Stability against breakup of charges (−2, +1, −1, +2) of masses (5, 3, 3, 1) in a plane

Four point charges move in a continuous plane, with H = Σ pᵢ²/2mᵢ + Σᵢ<ⱼ qᵢqⱼ/rᵢⱼ and ħ = 1. Particles 1 to 4 have charges −2, +1, −1, +2 and masses 5, 3, 3, 1. E is the bottom of the spectrum, at zero total momentum. Labels such as 12 name groups of particles. Is there a bound state, and by how much?

All bounds are rounded outwards (lower ones down, upper ones up), with T and the required −V rounded up. Percentages come from the printed numbers and, except the first trial function's, are rounded down.

By the HVZ theorem the continuum starts at the lowest breakup into two fragments. A trial energy proves binding only against lower bounds on those. A fragment with no attraction counts as 0, and a pair with attraction −g/r and ν = 1/mᵢ + 1/mⱼ has −2g²/ν. Triples are bounded below by a verified local energy (Barta) or by their pairs. Upper bounds come from Gaussians or from their own breakups. Rounded outwards:
12: g = 2, ν = 8/15, energy −15
14: g = 4, ν = 1.2, energy [−26.667, −26.666]
23: g = 1, ν = 2/3, energy −3
34: g = 2, ν = 4/3, energy −6
123: [−15.025, −15.000], not shown to be below its pair 12
124: [−28.196, −28.056], at least 5.2% below its pair 14
134: [−26.837, −26.680], at least 0.048% below its pair 14
234: [−6.011, −6.000], not shown to be below its pair 34

The breakups are:
fragments | their charges | energy
14 + 23 | 0, 0 | [−29.667, −29.666]
124 + 3 | +1, −1 | [−28.196, −28.056]
134 + 2 | −1, +1 | [−26.837, −26.680]
12 + 34 | −1, +1 | −21
123 + 4 | −2, +2 | [−15.025, −15.000]
234 + 1 | +2, −2 | [−6.011, −6.000]
13 + 24 | −3, +3 | 0
The lowest is 14 + 23.

A first trial function is exp(−Σ aᵢⱼrᵢⱼ²), with a₁₂ = 0.15, a₁₄ = 17, a₂₃ = 3.5, a₃₄ = 0.026 and the rest zero. Its kinetic energy is Σaν ≈ (0.15 × 8/15 + 17 × 1.2 + 3.5 × 2/3 + 0.026 × 4/3) ≈ 22.8. Each ⟨1/r⟩ is √(2π/Ω), where Ω is the pair's resistance in a network of conductances aᵢⱼ: Ω₁₂ = 5.689, Ω₁₃ = 5.889, Ω₁₄ = 0.05875, Ω₂₃ = 0.2839, Ω₂₄ = 5.731, Ω₃₄ = 5.930. The potential energy is −2 × 1.051 + 2 × 1.033 − 4 × 10.34 − 4.704 + 2 × 1.047 − 2 × 1.029 ≈ −46.1. The total, about −23.3, is 21% short of −29.667.

Sums of such Gaussians, with every aᵢⱼ locally optimized as a random search adds terms, under a growing cap on their widths, give in ball arithmetic the upper bounds U. Margins are relative, and rounded down.
Gaussians | U | margin below −29.667 | seconds
1 | −23.2 | −21.8% | 0.06
3 | −28.6 | −3.60% | 0.2
8 | −29.5 | −0.563% | 0.6
20 | −31.262 | 5.37% | 1.3
60 | −31.538 | 6.30% | 2.3
200 | −31.569 | 6.41% | 8.2
With one Gaussian, this search's gain over the function above is lost in the rounding.

U first passes −29.667 with 20 Gaussians. The system is bound, by at least 1.90. A separate splitting of H into triples gives E ≥ −35.17, so the binding energy is at most 5.51.

In the last trial state (⟨1/r⟩ is rounded so as to raise the energy, and ⟨r⟩ is uncertified):
pairs | qᵢqⱼ | ⟨1/r⟩ | ⟨r⟩ | ⟨r⟩ of the pair alone
12 | −2 | 9.8729 | 0.237 | 0.133
13 | +2 | 4.0646 | 0.370 | –
14 | −4 | 11.722 | 0.178 | 0.150
23 | −1 | 5.3686 | 0.341 | 0.333
24 | +2 | 5.2921 | 0.313 | –
34 | −2 | 4.9249 | 0.373 | 0.333
Its potential energy is thus V ≤ −63.138, and its kinetic energy is found to be T ≤ 30.896/m₁ + 15.009/m₂ + 5.2676/m₃ + 18.632/m₄. For other masses the same state, best dilated, gives E ≤ −V²/(4T). That proves binding if it's below each breakup whose fragments don't have opposite charges, since a 1/r tail binds any that do. For example:
change | T | E ≤ | those breakups ≥ | verdict
m₁ × 0.8 | 33.115 | −30.09 | −28.60 (14 + 23) | bound
m₁ × 1.25 | 30.335 | −32.85 | −30.59 (14 + 23) | bound
m₂ × 0.8 | 32.821 | −30.36 | −29.34 (14 + 23) | bound
m₂ × 1.25 | 30.570 | −32.60 | −30.00 (14 + 23) | bound
m₃ × 0.8 | 32.010 | −31.13 | −29.34 (14 + 23) | bound
m₃ × 1.25 | 31.219 | −31.92 | −30.00 (14 + 23) | bound
m₄ × 0.8 | 36.229 | −27.50 | −25.07 (14 + 23) | bound
m₄ × 1.25 | 27.844 | −35.79 | −35.00 (14 + 23) | bound
At the original masses it's enough that −V ≥ 61.209 > √(4 × 31.571 × 29.667). The repulsions add up to at most 18.72 and can only raise thresholds, so they could all be 10% stronger.